Casimir bounds for a Heisenberg magnet on a graph of eight sites and twelve bonds

Site i has spin sᵢ and spin vector Sᵢ (ħ = 1). Enclose the lowest eigenvalue E₀ of
  (a) H = 3S₁·S₂ + 3S₁·S₃ + 3S₂·S₄ + 2S₂·S₅ + 2S₂·S₆ + 3S₃·S₄ + 2S₃·S₅ + 2S₃·S₆ + 3S₅·S₇ + 3S₅·S₈ + 3S₆·S₇ + 3S₆·S₈, with all spins 1/2
  (b) H = S₁·S₂ + S₁·S₃ + S₂·S₄ + S₂·S₅ + S₂·S₆ + S₃·S₄ + 2S₃·S₅ + 2S₃·S₆ + 2S₅·S₇ + S₅·S₈ + S₆·S₇ + 2S₆·S₈, with all spins 1/2
  (c) H = S₁·S₂ + S₁·S₃ + S₂·S₄ + S₂·S₅ + S₂·S₆ + S₃·S₄ + S₃·S₅ + S₃·S₆ + S₅·S₇ + S₅·S₈ + S₆·S₇ + S₆·S₈, with all spins 5/2

(a) Giving each term its own lowest eigenvalue, E₀ ≥ −24. Larger blocks can do better, and the addition of angular momenta solves some of them.

If the spins of two groups of sites add up to p ≥ q, the scalar product of their spin vectors is at least −q(p + 1). Allowing stars (a site with some of its neighbours), write H as the sum of the left sides in
  S₁·(S₂ + S₃) ≥ −(1/2)·2 = −1
  2S₂·(S₁ + S₄ + S₅ + S₆) ≥ −2·(1/2)·3 = −3
  2S₃·(S₁ + S₄ + S₅ + S₆) ≥ −3
  S₄·(S₂ + S₃) ≥ −1
  3S₇·(S₅ + S₆) ≥ −3·(1/2)·2 = −3
  3S₈·(S₅ + S₆) ≥ −3
The shared terms add up: 1 + 2 = 3 for S₁·S₂, S₁·S₃; 2 + 1 = 3 for S₂·S₄, S₃·S₄. So E₀ ≥ −14. Allowing bipartite blocks (two groups with every bond between them) gains nothing.

For an upper bound, take the state with
  S₁ + S₄ (spin 1) and S₂ + S₃ (spin 1) coupled to spin 0, with scalar product −2
  S₇ + S₈ (spin 1) and S₅ + S₆ (spin 1) coupled to spin 0, with scalar product −2
In a group of sites at its largest spin p, Sᵢ acts as sᵢ/p times the group's spin, and an inner bond gives sᵢsⱼ. A bond between separate factors of the state gives ⟨Sᵢᶻ⟩⟨Sⱼᶻ⟩. This gives ⟨H⟩ = 3·(−1/2) + 3·(−1/2) + 3·(−1/2) + 3·(−1/2) + 3·(−1/2) + 3·(−1/2) + 3·(−1/2) + 3·(−1/2) = −12.

Hence −14 ≤ E₀ ≤ −12, a gap of 17% of the trial energy's depth below the spectrum's mean (at 0). Numerically (uncertified) E₀ ≈ −12.9175, so the lower bound has 54% of the slack.

(b) Term by term, E₀ ≥ −12.

Allowing stars, write H as the sum of the left sides in
  S₅·S₇ ≥ −(1/2)·(3/2) = −3/4
  S₆·S₈ ≥ −3/4
  S₂·(S₁ + S₄) ≥ −1
  S₃·(S₁ + S₄ + S₅ + S₆) ≥ −(1/2)·3 = −3/2
  S₅·(S₂ + S₃ + S₇ + S₈) ≥ −3/2
  S₆·(S₂ + S₃ + S₇ + S₈) ≥ −3/2
Here 1 + 1 = 2 for S₅·S₇, S₆·S₈, S₃·S₅, S₃·S₆. So E₀ ≥ −7. Allowing bipartite blocks gains nothing.

For an upper bound, take the state with
  S₂ + S₃ + S₇ + S₈ (spin 2) and S₁ + S₄ + S₅ + S₆ (spin 2) coupled to spin 0, with scalar product −6
This gives ⟨H⟩ = −3/8 − 3/8 − 3/8 − 3/8 − 3/8 − 3/8 + 2·(−3/8) + 2·(−3/8) + 2·(−3/8) − 3/8 − 3/8 + 2·(−3/8) = −6.

Hence −7 ≤ E₀ ≤ −6, a gap of 17% of the trial energy's depth below the spectrum's mean (at 0). Numerically E₀ ≈ −6.2840, so the lower bound has 72% of the slack.

(c) Term by term, E₀ ≥ −105.

Allowing stars, write H as the sum of the left sides in
  S₂·(S₁ + S₄ + S₅ + S₆) ≥ −(5/2)·11 = −55/2
  S₃·(S₁ + S₄ + S₅ + S₆) ≥ −55/2
  S₇·(S₅ + S₆) ≥ −(5/2)·6 = −15
  S₈·(S₅ + S₆) ≥ −15
So E₀ ≥ −85. Allowing bipartite blocks gains nothing.

For an upper bound, take the state with
  S₁ + S₄ + S₅ + S₆ (spin 10) and S₂ + S₃ + S₇ + S₈ (spin 10) coupled to spin 0, with scalar product −110
This gives ⟨H⟩ = −55/8 − 55/8 − 55/8 − 55/8 − 55/8 − 55/8 − 55/8 − 55/8 − 55/8 − 55/8 − 55/8 − 55/8 = −165/2 = −82.5.

Hence −85 ≤ E₀ ≤ −82.5, a gap of 3.0% of the trial energy's depth below the spectrum's mean (at 0).